Ground-state phase diagram of the Ising model on the stacked triangular lattice

The infinite stacked triangular lattice consists of the integer points (x, y, z), with metric R² = x² + xy + y² + 2z². Each site has a spin σ = ±1, and H = Σ J σᵢσⱼ, counting each pair once, with couplings labelled by symmetry class.

class | R² | example | pairs per site
1 | 1 | (0,0,0) to (1,0,0) | 3
2 | 2 | (0,0,0) to (0,0,1) | 1
3′ | 3 | (0,0,0) to (1,1,0), Δz = 0 | 3
6 | 6 | (0,0,0) to (2,0,1) | 6

Bound the ground-state energy per site, E₀, for all real J₁, J₂, J₃′ and J₆.

With spatial averages C = ⟨σᵢσⱼ⟩, the energy per site is E = 3J₁C₁ + J₂C₂ + 3J₃′C₃′ + 6J₆C₆. An inequality that holds in every state of a small cluster can be averaged over all the cluster's symmetry images. That makes it a linear constraint on these moments in any configuration, periodic or not. Below, a, b, c, … are the values on a cluster's sites, in order, and brackets give the classes of their pairs.

On the triangle a (0,0,0), b (1,0,0), c (1,1,0) [ab, bc in class 1; ac in 3′], ⟨(a−b+c)²⟩ = 3 − 4C₁ + 2C₃′ ≥ 1, as the sum is odd, so L₁ = 1 − 2C₁ + C₃′ ≥ 0.
On the equilateral triangle a (2,0,0), b (0,1,0), c (1,2,0) [all pairs in class 3′], (a+b+c)² ≥ 1 gives L₂ = 1 + 3C₃′ ≥ 0.
On (0,0,0), (1,0,0), (0,1,0) [all pairs in class 1], (a+b+c)² ≥ 1 gives L₃ = 1 + 3C₁ ≥ 0.
On the parallelogram a (1,0,1), b (0,0,1), c (0,0,0), d (−1,0,0) [ab, cd in 1; bc in 2; da in 6], one of a = b, b = c, c = d, d ≠ a must fail. Their failure rates obey 2(1 − C₁)/2 + (1 − C₂)/2 + (1 + C₆)/2 ≥ 1, or L₄ = 2 − 2C₁ − C₂ + C₆ ≥ 0.
On the parallelogram a (0,0,0), b (−1,0,0), c (1,0,1), d (0,0,1) [ab, cd in 1; da in 2; bc in 6], one of a = b, b = c, c = d, d ≠ a must fail. Their failure rates obey 2(1 − C₁)/2 + (1 − C₆)/2 + (1 + C₂)/2 ≥ 1, or L₅ = 2 − 2C₁ + C₂ − C₆ ≥ 0.
On the tetrahedron a (0,0,0), b (0,0,1), c (0,2,0), d (2,0,1) [ab in 2; bc, cd, da in 6], one of a = b, b ≠ c, c ≠ d, d ≠ a must fail. Their failure rates obey (1 − C₂)/2 + 3(1 + C₆)/2 ≥ 1, or L₆ = 2 − C₂ + 3C₆ ≥ 0.
On the tetrahedron a (0,0,1), b (0,2,0), c (2,0,1), d (0,0,0) [da in 2; ab, bc, cd in 6], one of a = b, b = c, c = d, d ≠ a must fail. Their failure rates obey 3(1 − C₆)/2 + (1 + C₂)/2 ≥ 1, or L₇ = 2 + C₂ − 3C₆ ≥ 0.
On the tetrahedron a (1,0,0), b (0,2,0), c (2,0,1), d (0,0,0) [da in 1; ab in 3′; bc, cd in 6], one of a = b, b = c, c = d, d ≠ a must fail. Their failure rates obey (1 − C₃′)/2 + 2(1 − C₆)/2 + (1 + C₁)/2 ≥ 1, or L₈ = 2 + C₁ − C₃′ − 2C₆ ≥ 0.
On the sites of L₈, one of a = b, b ≠ c, c ≠ d, d ≠ a must fail. Their failure rates obey (1 − C₃′)/2 + 2(1 + C₆)/2 + (1 + C₁)/2 ≥ 1, or L₉ = 2 + C₁ − C₃′ + 2C₆ ≥ 0.
On (0,0,0), (2,0,0), (0,0,1) [ac in 2; ab in a further class 4, with R² = 4; bc in 6], (b+c−a)² ≥ 1 gives 1 − C₂ + C₆ − C₄ ≥ 0. On the centred hexagon a (1,0,0), b (2,0,0), c (0,1,0), d (1,1,0), e (2,1,0), f (0,2,0), g (1,2,0) [ab, ac, ad, bd, be, cd, cf, de, df, dg, eg, fg in 1; ae, af, bc, bg, cg, ef in 3′; ag, bf, ce in 4], ⟨(a+b+c+d+e+f+g)²⟩ = 7 + 24C₁ + 12C₃′ + 6C₄ ≥ 1, so 1 + 4C₁ + 2C₃′ + C₄ ≥ 0. Adding these two cancels C₄ and leaves L₁₀ = 2 + 4C₁ − C₂ + 2C₃′ + C₆ ≥ 0.
On (0,0,0), (2,0,0), (0,0,1) [ac in 2; ab in 4; bc in 6], (a−b+c)² ≥ 1 gives 1 + C₂ − C₆ − C₄ ≥ 0. On the centred hexagon a (1,0,0), b (2,0,0), c (0,1,0), d (1,1,0), e (2,1,0), f (0,2,0), g (1,2,0) [ab, ac, ad, bd, be, cd, cf, de, df, dg, eg, fg in 1; ae, af, bc, bg, cg, ef in 3′; ag, bf, ce in 4], ⟨(a+b+c+d+e+f+g)²⟩ = 7 + 24C₁ + 12C₃′ + 6C₄ ≥ 1, so 1 + 4C₁ + 2C₃′ + C₄ ≥ 0. Adding these two cancels C₄ and leaves L₁₁ = 2 + 4C₁ + C₂ + 2C₃′ − C₆ ≥ 0.
On a (1,−1,0), b (0,0,0), c (1,0,0), d (2,0,0), e (0,1,0), f (0,0,1), g (1,0,1), add these lines, whose means follow the arrows:
  2(bc + cd + fg) + ab + be → 8C₁
  −2(bf + cg) → −4C₂
  −4(ad + de) → −8C₃′
  −8df → −8C₆
  3(af + ef) − 2(bg + cf + dg) → 0, in a further class 3, with R² = 3
Over 2⁷ states the least sum is −12, so L₁₂ = 3 + 2C₁ − C₂ − 2C₃′ − 2C₆ ≥ 0.
On the sites of L₁₂, add:
  2(bc + cd + fg) + ab + be → 8C₁
  2(bf + cg) → 4C₂
  −4(ad + de) → −8C₃′
  8df → 8C₆
  2(bg + cf + dg) − 3(af + ef) → 0, in class 3
Over 2⁷ states the least sum is −12, so L₁₃ = 3 + 2C₁ + C₂ − 2C₃′ + 2C₆ ≥ 0.
On a (0,0,0), b (1,0,0), c (2,0,0), d (0,1,0), e (1,1,0), f (0,2,0), g (0,0,1), add:
  be + de − (ab + ad + bc + df) − 2(ce + ef) → −6C₁
  −6ag → −6C₂
  −(bf + cd) − 2ae → −4C₃′
  3(cg + fg) → 6C₆
  2cf − (ac + af) → 0, in class 4
Over 2⁷ states the least sum is −10, so L₁₄ = 5 − 3C₁ − 3C₂ − 2C₃′ + 3C₆ ≥ 0.
On the sites of L₁₄, add:
  be + de − (ab + ad + bc + df) − 2(ce + ef) → −6C₁
  6ag → 6C₂
  −(bf + cd) − 2ae → −4C₃′
  −3(cg + fg) → −6C₆
  2cf − (ac + af) → 0, in class 4
Over 2⁷ states the least sum is −10, so L₁₅ = 5 − 3C₁ + 3C₂ − 2C₃′ − 3C₆ ≥ 0.
On a (1,−1,0), b (−1,0,0), c (0,0,0), d (0,1,0), e (0,−1,1), f (0,0,1), g (1,0,1), k (−1,1,1) [ac, bc, cd, ef, fg, fk in 1; cf in 2; ae, af, ag, be, bf, bk, ce, cg, ck, df, dg, dk in 3; ab, ad, bd, eg, ek, gk in 3′; ak, bg, de in 6], ⟨(a+b−c+d−e+f−g−k)²⟩ = 8 − 12C₁ − 2C₂ + 12C₃′ − 6C₆, so L₁₆ = 4 − 6C₁ − C₂ + 6C₃′ − 3C₆ ≥ 0.
On the sites of L₁₆, ⟨(a+b−c+d+e−f+g+k)²⟩ = 8 − 12C₁ + 2C₂ + 12C₃′ + 6C₆, so L₁₇ = 4 − 6C₁ + C₂ + 6C₃′ + 3C₆ ≥ 0.

These, with the obvious 1 + C₂ ≥ 0, 1 − C₂ ≥ 0 and 1 − C₃′ ≥ 0, enclose a polytope with 16 vertices. As E is linear, its least value at a vertex bounds E₀ from below.

vertex | k with Lₖ = 0 | C₁ | C₂ | C₃′ | C₆ | E
I | 1, 4, 5, 7, 8, 12, 14, 15, 16 | 1 | 1 | 1 | 1 | 3J₁ + J₂ + 3J₃′ + 6J₆
II | 1, 4, 5, 6, 9, 13, 14, 15, 17 | 1 | −1 | 1 | −1 | 3J₁ − J₂ + 3J₃′ − 6J₆
III | 2, 3, 7, 8, 10, 11, 12, 16 | −1/3 | 1 | −1/3 | 1 | J₂ + 6J₆ − J₁ − J₃′
IV | 2, 3, 6, 9, 10, 11, 13, 17 | −1/3 | −1 | −1/3 | −1 | −J₁ − J₂ − J₃′ − 6J₆
V | 3, 6, 9, 12, 14 | −1/3 | 1 | 1 | −1/3 | J₂ + 3J₃′ − J₁ − 2J₆
VI | 3, 8, 12 | −1/3 | −1/3 | 1 | 1/3 | (9J₃′ + 6J₆ − 3J₁ − J₂)/3
VII | 1, 2, 4, 6, 16, 17 | 1/3 | 1 | −1/3 | −1/3 | J₁ + J₂ − J₃′ − 2J₆
VIII | 1, 2, 5, 7, 16, 17 | 1/3 | −1 | −1/3 | 1/3 | J₁ − J₂ − J₃′ + 2J₆
IX | 3, 6, 10 | −1/3 | 1 | 1/3 | −1/3 | J₂ + J₃′ − J₁ − 2J₆
X | 3, 7, 11 | −1/3 | −1 | 1/3 | 1/3 | J₃′ + 2J₆ − J₁ − J₂
XI | 3, 9, 13 | −1/3 | 1/3 | 1 | −1/3 | (J₂ + 9J₃′ − 3J₁ − 6J₆)/3
XII | 3, 7, 8, 13, 15 | −1/3 | −1 | 1 | 1/3 | 3J₃′ + 2J₆ − J₁ − J₂
XIII | 4, 6, 14 | 1/3 | 1 | 0 | −1/3 | J₁ + J₂ − 2J₆
XIV | 5, 7, 15 | 1/3 | −1 | 0 | 1/3 | J₁ − J₂ + 2J₆
XV | 2, 6, 10 | 0 | 1 | −1/3 | −1/3 | J₂ − J₃′ − 2J₆
XVI | 2, 7, 11 | 0 | −1 | −1/3 | 1/3 | 2J₆ − J₂ − J₃′

Periodic structures realize these:
I: σ = +1 everywhere.
II: σ = −1 only where z ≡ 0 mod 2 (2-site cell).
III: σ = −1 only where y ≡ 0 mod 2 (2-site cell).
IV: σ = −1 only where y + z ≡ 0 mod 2 (2-site cell).
V: σ = −1 only where x − y ≡ 0 mod 3 (3-site cell).
VI: σ = +1 only where x − y − z ≡ 0 mod 3 (3-site cell).
VII: σ = −1 only where y ≡ 0, 1 mod 4 (4-site cell).
VIII: σ = −1 only where y + 2z ≡ 0, 1 mod 4 (4-site cell).
IX: σ = −1 only where x − y ≡ 0, 1 mod 4 (4-site cell).
X: σ = −1 only where 2x + y + 2z ≡ 0, 1 mod 4 (4-site cell).
XI: σ = −1 only where 2x − 2y + 3z ≡ 0, 1, 4 mod 6 (6-site cell).
XII: σ = −1 only where 2x − 2y + 3z ≡ 0, 1, 2 mod 6 (6-site cell).
XIII: σ = −1 only where x − y ≡ 0, 1, 2, 3 mod 8 (8-site cell).
XIV: σ = −1 only where x − y + 4z ≡ 0, 1, 2, 3 mod 8 (8-site cell).
XV: σ = −1 only where 2x − y ≡ 0, 1, 3, 6 mod 8 (8-site cell).
XVI: σ = −1 only where 3x + y + 4z ≡ 0, 1, 2, 3 mod 8 (8-site cell).

As all 16 are realized, the bound is always exact. A realized vertex is a ground state wherever no adjacent vertex (in brackets) is lower, for example:
XIV: 2J₁ + 2J₂ + 3J₃′ + 4J₆ ≥ 0 (I), 2J₁ + 3J₃′ ≥ 8J₆ (II), J₃′ ≤ 0 (VIII), 3J₃′ ≥ 2J₁ (XII).
XV: 8J₆ ≥ J₁ (III), J₁ + 2J₂ + 4J₆ ≤ 0 (IV), J₁ ≥ 0 (VII), 2J₃′ ≥ J₁ (IX).
XVI: 2J₂ + 4J₆ ≥ J₁ (III), J₁ + 8J₆ ≤ 0 (IV), J₁ ≥ 0 (VIII), 2J₃′ ≥ J₁ (X).

The last table starts from the box in which each moment has its own range, and admits the Lₖ by cluster size. It counts the region's vertices and those that a structure realizes. The searches whose results were kept took 2 s.

inequalities | vertices | realized | relative volume
none | 16 | 2 | 6.08
up to 3 sites | 16 | 4 | 2.03
up to 4 sites | 16 | 8 | 1.20
up to 7 sites | 18 | 16 | 1.08
up to 8 sites | 16 | 16 | 1.00